Completing the square for H₅⁴⁺ as a crossed bow tie

Nucleus 1 (charge 1) is at (0,0,0); nuclei 2,3 (charge 1) are at height z = 3.2, 2 from the z axis, at azimuths 0° and 180°; nuclei 4,5 (charge 1) are at height z = −3.2, 2 from the z axis, at azimuths 90° and 270°. They are held fixed. An electron in ℝ³, at distances r₁, …, r₅ from them, has H = −½Δ − 1/r₁ − … − 1/r₅ in atomic units. We bound its ground energy E from below by an inequality that holds point by point.

Bounds are rounded outwards (lower ones down, upper ones up), and the proved floor on W also leaves a small margin. Gaps, and the percentages of them closed, come from the printed numbers.

For any real vector field F, ‖∇ψ + Fψ‖² ≥ 0 shows that E is at least the infimum of W = V + ½div F − ½|F|², V being H's potential. With unit vectors uᵢ pointing away from the nuclei, div uᵢ = 2/rᵢ. So F = u₁ + u₂ + u₃ + u₄ + u₅ cancels V exactly, but reaches |F| = 5 far away and proves only E ≥ −12.5.

The point group D₂d makes the sites within {2–5} equivalent. The distances are
site | to 1 | to 2 | to 3 | to 4 | to 5
1 | 0 | 3.77 | 3.77 | 3.77 | 3.77
2 | 3.77 | 0 | 4 | 6.997 | 6.997

Keep those cusps but let F = Σ fᵢuᵢ weaken with tᵢ = rᵢ/(rᵢ + 4). Then V + ½div F = Σ [(fᵢ − Zᵢ)/rᵢ + ½uᵢ·∇fᵢ], Zᵢ being the charges. Tuning the coefficients, and then searching among round ones nearby, gives
f₁ = 1 − 0.5t₁ + t₁² + 3.5t₁(t₂+t₃+t₄+t₅),
f₂ = 1 − 3t₂ − 4.5t₂² + 2.5t₂t₁ + 0.5t₂t₃,
and the others by symmetry. Far away every t is 1, so Σ fᵢ = 15.5 + 4×(−3.5) = 1.5 and W = −1.125. At some nearer points, in floating point, with W from the two rounded columns before it:
point | all tᵢ | all fᵢ | V + ½div F | ½F² | W
midway 1–2 | 0.32 0.32 0.46 0.57 0.57 | 3.10 −0.09 −0.89 −1.55 −1.55 | −1.330 | 0.100 | −1.430
midway 2–3 | 0.44 0.33 0.33 0.63 0.63 | 3.96 −0.07 −0.07 −1.75 −1.75 | −1.314 | 0.190 | −1.504
midway 2–4 | 0.26 0.47 0.53 0.47 0.53 | 2.76 −0.95 −1.38 −0.95 −1.38 | −1.118 | 0.524 | −1.642
4 beyond 2, seen from the centroid | 0.66 0.50 0.64 0.73 0.73 | 7.11 −0.64 −1.52 −2.12 −2.12 | −0.588 | 0.531 | −1.119
At a nucleus W stays finite, but can depend on the direction of approach: −1.61 at 1 and −1.60 ± 0.04 at 2. The lowest value that a search finds is −1.689, at the distances 4.2, 0.62, 3.9, 7.5, 7.5 from the nuclei. Points prove nothing between them, so interval arithmetic covers space, up to symmetry, with about 100000 boxes, and proves W ≥ −1.7 in all of them and beyond. Hence E ≥ −1.7.

W is concave in the coefficients, so tuning them is a convex problem. The proved floors below come from unrounded coefficients, tuned with a penalty on their size and a margin far away to spare boxes; the last column is the optimum without those, on sample points and uncertified. If ten million boxes give no proof, the penalty is raised, and the table counts only the last try. Gaps are measured from the top of −1.5790 ≤ E ≤ −1.5753, which 18 Sturmian shells give in 3.0 s.
terms in fᵢ | coefficients | E ≥ | gap/(−E) | boxes | time | optimum
tᵢ | 2 | −2.37 | 50% | 2000 | 0.3 s | −2.34
up to tᵢ² | 4 | −2.19 | 39% | 100000 | 0.5 s | −2.17
up to tᵢ⁴ | 8 | −1.73 | 9.8% | 100000 | 0.4 s | −1.70
up to tᵢ², tᵢtⱼ | 8 | −1.64 | 4.1% | 3000000 | 9.0 s | −1.638
up to tᵢ³, tᵢtⱼ | 10 | −1.64 | 4.1% | 2000000 | 5.5 s | −1.638
up to tᵢ⁴, tᵢtⱼ, tᵢ²tⱼ, tᵢtⱼ² | 20 | −1.64 | 4.1% | 800000 | 3.2 s | −1.590
Row 6's own tuning proved only −1.641, so it shows the floor of an earlier field in its family.

From the optimum −2.17, two more powers of tᵢ close 79% of the gap, and the products tᵢtⱼ instead close 89%. In the second row, 68% of the optimum's Lagrange multipliers sit within 0.2 of {2–5}, where W swings over −1.43 ± 0.74 with the direction. With the products that swing is ± 0.21. Leaving out one product and its symmetric partners lowers the optimum −1.638 to −1.720 for t₁t₂ (3.77 apart), but widens the fourth row's optimal gap by under a fifth for t₂t₃ (4 apart) or t₂t₄ (6.997 apart).